The saturation field of the Hubbard model on a chain with pentagons, hexagons and five sites per cell

Spin-½ electrons move on an infinite one-dimensional lattice with sites A, B, C, D and E in each cell. Each cell's bonds, with the far end's cell offset in brackets, are of four types:
  α: A–E, A–E(1)
  β: B–C, B–D
  γ: C–E, D–E(1)
  δ: B–B(1)
Coordination numbers are 2 for A, C and D, and 4 for B and E.

  H = −Σ_bonds t T_ij + Σ_sites U d_i,

with T_ij = Σ_σ (c†_iσ c_jσ + h.c.), n_i = n_i↑ + n_i↓ and d_i = n_i↑ n_i↓. Here t = 1 and U = 4. There is n = 1 electron per site. A field adds −ω times the total Sᶻ. What is the least ω = ω_c at which the state with all spins up is a ground state?

Bounds are rounded outwards (lower ones down, upper ones up), and Lanczos's values of Δ up. Percentages come from the printed bounds.

A lower bound on ω_c. The polarized state cannot hop, and is an eigenstate of H with energy 0 per site. If one flipped spin changes H by Δ, a dilute gas of them wins for ω < −Δ. Apply 4 S⁻_B − S⁻_C − S⁻_D, summed over the cells R with phase exp(ikR) at k = π. Lanczos's recursion from this state has the diagonal elements 0, 4, 9972/2495, ≈3.9861, ≈3.9920 and squared couplings 116/9, 2495/261, ≈8.7086, ≈8.8362. Numbers marked ≈ are rounded from exact fractions, which the later steps use. Two vectors give Δ = 2 − √(4 + 116/9) ≤ −2.1096, and further ones −2.5389, −2.6517 and −2.6871.
A larger basis has every configuration, up to translation, that H reaches in a few steps from a flip within one site. With 129 of them, the lowest Δ is about −2.396 at k = 0, −2.379 at π/6, −2.332 at π/3, −2.289 at π/2, −2.421 at 2π/3, −2.620 at 5π/6 and −2.697 at π. At k = π the proved bounds are:
steps | configurations | ω_c is at least
1 | 19 | 2.1108
2 | 49 | 2.5588
3 | 87 | 2.6705
4 | 129 | 2.6965
6 | 217 | 2.7042
9 | 365 | 2.7047
Going on to 515 configurations adds nothing at this precision.
The flip can also fall apart. A hole at k = π changes H by at most −2.7320, and a distant down electron at k = 0 by at most 0.9487, so ω_c ≥ 1.7833, which is no better.

An upper bound. Spread the terms of one cell of H − ωSᶻ − μ Σ n_i over equivalent places in a cluster operator h, or in several (I, II, …). The whole is then a positive sum of symmetric copies of these, so if all spins up is lowest in each, it is an exact ground state. The table has the least ω for which this was proved, with each type of term's total shared equally and with the shares optimized. In equal sharing, each of several clusters counts once for every symmetric copy that it has per cell. The equivalent sites are C ~ D. Sites are named by position, so B1 is site B of cell 1.
row | sites | bonds | equal weights | optimized | excess over 2.7047 | seconds
(a) | B0 C0; C0 E0; A0 E0; B0 B1 | 1β; 1γ; 1α; 1δ | 6.247 | 4.273 | 58% | 0.2
(b) | A0 C0 E0; B0 D0 B1 | 1α 1γ; 1β 1δ | 4.919 | 3.951 | 46% | 0.2
(c) | B0 C0 E0; A0 E0 E1; B0 D0 B1 | 1β 1γ; 2α; 1β 1δ | 5.008 | 3.817 | 41% | 0.5
(d) | A0 B0 C0 E0; B0 D0 B1 E1 | 1α 1β 1γ; 1β 1γ 1δ | 5.071 | 3.706 | 37% | 0.5
(e) | A0 B0 D0 B1 E1 | 1α 1β 1γ 1δ | 3.975 | 3.666 | 36% | 0.3
(f) | A0 B0 D0 B1 C1 E1 | 1α 2β 2γ 1δ | 3.500 | 3.500 | 29% | 0.5
(g) | A0 B0 D0 A1 B1 C1 E1 | 2α 2β 2γ 1δ | 3.500 | 3.500 | 29% | 2

Row (a), with sites numbered from 1 as listed, has bonds β 12 in I, γ 12 in II, α 12 in III and δ 12 in IV. At ω = 4.28 and μ = 2, take
  h on I = −2 T_12 − 0.414 d_1 + 6.491 d_2 + 0.207 n_1 − 3.245 n_2 − 1.915 Sᶻ_1 − 4.204 Sᶻ_2.
  h on II = −2 T_12 + 1.509 d_1 + 3.175 d_2 − 0.755 n_1 − 1.587 n_2 − 4.356 Sᶻ_1 − 2.14 Sᶻ_2.
  h on III = −2 T_12 + 4 d_1 + 0.825 d_2 − 2 n_1 − 0.413 n_2 − 4.28 Sᶻ_1 − 2.14 Sᶻ_2.
  h on IV = −T_12 + 4.414(d_1 + d_2)/2 − 2.207(n_1 + n_2)/2 − 2.365(Sᶻ_1 + Sᶻ_2)/2.
All spins up has −6.0975, −5.59, −5.623 and −3.3895. With Sᶻ lower by ½, 1, 3/2, … the lowest levels exceed that by about 0.002, 0.005, 3.80, 6.12 on I; 0.79, 0.005, 3.82, 6.50 on II; 0.41, 0.005, 4.00, 6.42 on III; 0.69, 0.002, 1.88, 2.37 on IV. So ω_c ≤ 4.28. The table's 4.273 has a separate certificate, not shown, with less rounded coefficients.

Row (b) has bonds α 13, γ 23 in I and β 12, δ 13 in II. At ω = 3.96 and μ = 2, take
  h on I = −2 T_13 − 2 T_23 + 4 d_1 + 1.044 d_2 + 4 d_3 − 2 n_1 − 0.522 n_2 − 2 n_3 − 3.96 Sᶻ_1 − 4.247 Sᶻ_2 − 3.96 Sᶻ_3.
  h on II = −2 T_12 − T_13 + 4.601 d_1 − 0.601 d_3 + 6.956 d_2 − 2.301 n_1 + 0.301 n_3 − 3.478 n_2 − 2.658 Sᶻ_1 − 1.302 Sᶻ_3 − 3.673 Sᶻ_2.
All spins up has −10.6055 and −9.2945. The levels exceed that by about 0.70, 0.01, 2.68, 4.10, 8.78, 12.17 on I; 0.002, 0.005, 1.04, 2.12, 5.98, 7.63 on II. So ω_c ≤ 3.96. The table's 3.951 has a separate certificate.

Row (e) has bonds α 15, β 23, γ 35, δ 24. At ω = 3.67 and μ = 2, take
  h = −2 T_15 − 2 T_23 − 2 T_35 − T_24 + 4 d_1 + 4.19 d_2 − 0.19 d_4 + 8 d_3 + 4 d_5 − 2 n_1 − 2.095 n_2 + 0.095 n_4 − 4 n_3 − 2 n_5 − 3.67 Sᶻ_1 − 2.377 Sᶻ_2 − 1.293 Sᶻ_4 − 7.34 Sᶻ_3 − 3.67 Sᶻ_5.
All spins up has −19.175. The levels exceed that by about 0.15, 0.003, 0.65, 0.68, 2.15, 3.31, 7.12, 8.90, 15.37, 18.35. So ω_c ≤ 3.67. The table's 3.666 has a separate certificate.

Row (f) has bonds α 16, β 23 45, γ 36 56, δ 24. At ω = 3.5 and μ = 1.161, take
  h = −2 T_16 − 2(T_23 + T_45)/2 − 2(T_36 + T_56)/2 − T_24 + 4 d_1 + 4(d_2 + d_4)/2 + 8(d_3 + d_5)/2 + 4 d_6 − 1.161 n_1 − 1.161(n_2 + n_4)/2 − 2.322(n_3 + n_5)/2 − 1.161 n_6 − 3.5 Sᶻ_1 − 3.5(Sᶻ_2 + Sᶻ_4)/2 − 7(Sᶻ_3 + Sᶻ_5)/2 − 3.5 Sᶻ_6.
All spins up has −14.555. The levels exceed that by about 0.10, 0.0003, 0.16, 0.54, 1.63, 2.77, 4.91, 6.81, 8.83, 10.99, 14.41, 17.50. So ω_c ≤ 3.5.

Result: 2.7047 ≤ ω_c ≤ 3.5. So no larger complex can lie more than 0.7953 per flip below the best of the trial states. The upper bound comes from row (f), as worked above.